Frustrating spins 7/2 on an edge-capped tetrahedron

All 5 sites have spin s = 7/2. H = Σ J Sᵢ·Sⱼ over 8 bonds:
J = 2 on 1–3, 2–3, 3–4
J = 1 on 1–5, 2–5
J = x on 1–2, 1–4, 2–4
As x rises from 0, bound the first point x* at which the ground state's total spin changes.

Bounds are rounded outwards (lower ones down, upper ones up), and the intercepts and slopes of the states' lines are rounded up. Percentages come from the printed bounds.

Write H = A + xB. For x ≤ 0, Lieb–Mattis applies to the sublattices {1,2,4} and {3,5}, of spins 3×7/2 = 21/2 and 2×7/2 = 7, so S = 7/2. Let E be the lowest energy with S = 7/2, and F that of the other 17 sectors. Certified diagonalization (0.1 s) gives, at x = 0:
S | multiplets | energy ≥ | slope ⟨B⟩ ≤
1/2 | 80 | −84.708 | 7.747
3/2 | 154 | −92.351 | 16.113
5/2 | 216 | −100.038 | 25.674
7/2 | 260 | −107.758 | 36.392
9/2 | 280 | −104.111 | 36.092
11/2 | 280 | −99.516 | 35.852
13/2 | 264 | −93.900 | 35.713
The 11 sectors left out have energy ≥ −87.176.

Split B into solvable pieces, with S(…) summing spins:
  0.5 S(1,2,4)² ≥ 0.5×(1/2)×(3/2) = 0.375
Subtract the squares' s(s+1) terms, 1.5×15.75 = 23.625. So B ≥ 0.375 − 23.625 = −23.25. By Weyl, F ≥ −104.111 − 23.25x while E's state at x = 0 gives E ≤ −107.757 + 36.392x, so x* ≥ 3.646/59.642 ≥ 0.0611.

E and F are concave, so they lie above their chords and below their states' lines ⟨A⟩ + x⟨B⟩. The spin holds while one of E's lines is under F's chords, and has changed once one of F's lines is under E's chords. A coarse scan first finds the spin changed at x = 1, so start there.
x = 1: E ≥ −75.913 with line −86.313 + 10.402x, and F ≥ −78.79 (S = 3/2) with line −83.244 + 4.455x.
  −107.757 + 36.392x minus F's chord is −3.646 at 0 and 7.425 at 1, so x* ≥ 1×3.646/11.071 ≥ 0.32.
  −83.244 + 4.455x minus E's chord is 24.514 at 0 and −2.876 at 1, so x* ≤ 1×24.514/27.39 ≤ 0.90.
x = 0.5: E ≥ −89.726 with line −107.425 + 35.401x, and F ≥ −87.429 (S = 5/2) with line −99.613 + 24.371x.
  [0, 0.5] is safe: at worst, at 0.5, −89.724 < −87.429.
  −107.425 + 35.401x minus F's chord is −2.2955 at 0.5 and 6.766 at 1, so x* ≥ 0.5 + 0.5×2.2955/9.0615 ≥ 0.62.
  −83.244 + 4.455x minus E's chord is 8.7095 at 0.5 and −2.876 at 1, so x* ≤ 0.5 + 0.5×8.7095/11.5855 ≤ 0.88.
x = 0.8: E ≥ −79.746 with line −102.261 + 28.146x, and F ≥ −80.691 (S = 5/2) with line −95.755 + 18.832x.
  −107.425 + 35.401x minus F's chord is −2.2955 at 0.5 and 1.5868 at 0.8, so x* ≥ 0.5 + 0.3×2.2955/3.8823 ≥ 0.677.
  −95.755 + 18.832x minus E's chord is 3.387 at 0.5 and −0.9434 at 0.8, so x* ≤ 0.5 + 0.3×3.387/4.3304 ≤ 0.735.
x = 0.7: E ≥ −82.834 with line −105.827 + 32.85x, and F ≥ −82.748 (S = 5/2) with line −98.11 + 21.947x.
  [0.5, 0.7] is safe: at worst, at 0.7, −82.832 < −82.748.
  −105.827 + 32.85x minus F's chord is −0.084 at 0.7 and 1.144 at 0.8, so x* ≥ 0.7 + 0.1×0.084/1.228 ≥ 0.7068.
  −98.11 + 21.947x minus E's chord is 0.0869 at 0.7 and −0.8064 at 0.8, so x* ≤ 0.7 + 0.1×0.0869/0.8933 ≤ 0.7098.
x = 0.711: E ≥ −82.4737 with line −105.603 + 32.5309x, and F ≥ −82.5073 (S = 5/2) with line −97.9356 + 21.6995x.
  −105.603 + 32.5309x minus F's chord is −0.08337 at 0.7 and 0.0337699 at 0.711, so x* ≥ 0.7 + 0.011×0.08337/0.1171399 ≥ 0.7078.
  −97.9356 + 21.6995x minus E's chord is 0.08805 at 0.7 and −0.0335555 at 0.711, so x* ≤ 0.7 + 0.011×0.08805/0.1216055 ≤ 0.7080.

So 0.7078 ≤ x* ≤ 0.7080. The width is 0.028% of the lower end, and Weyl's bound reached 8.6% of that end. To first order in x, S = 5/2 would cross at (−100.038 + 107.758)/(36.392 − 25.674) ≈ 0.720. Classical spins start to cant near 0.667. Further diagonalization finds a ground state with S = 5/2 at x = 0.71; S = 3/2 at x = 1; S = 5/2 at x = 1.5; S = 7/2 at x = 2 and 3; S = 9/2 at x = 5; S = 13/2 at x = 10.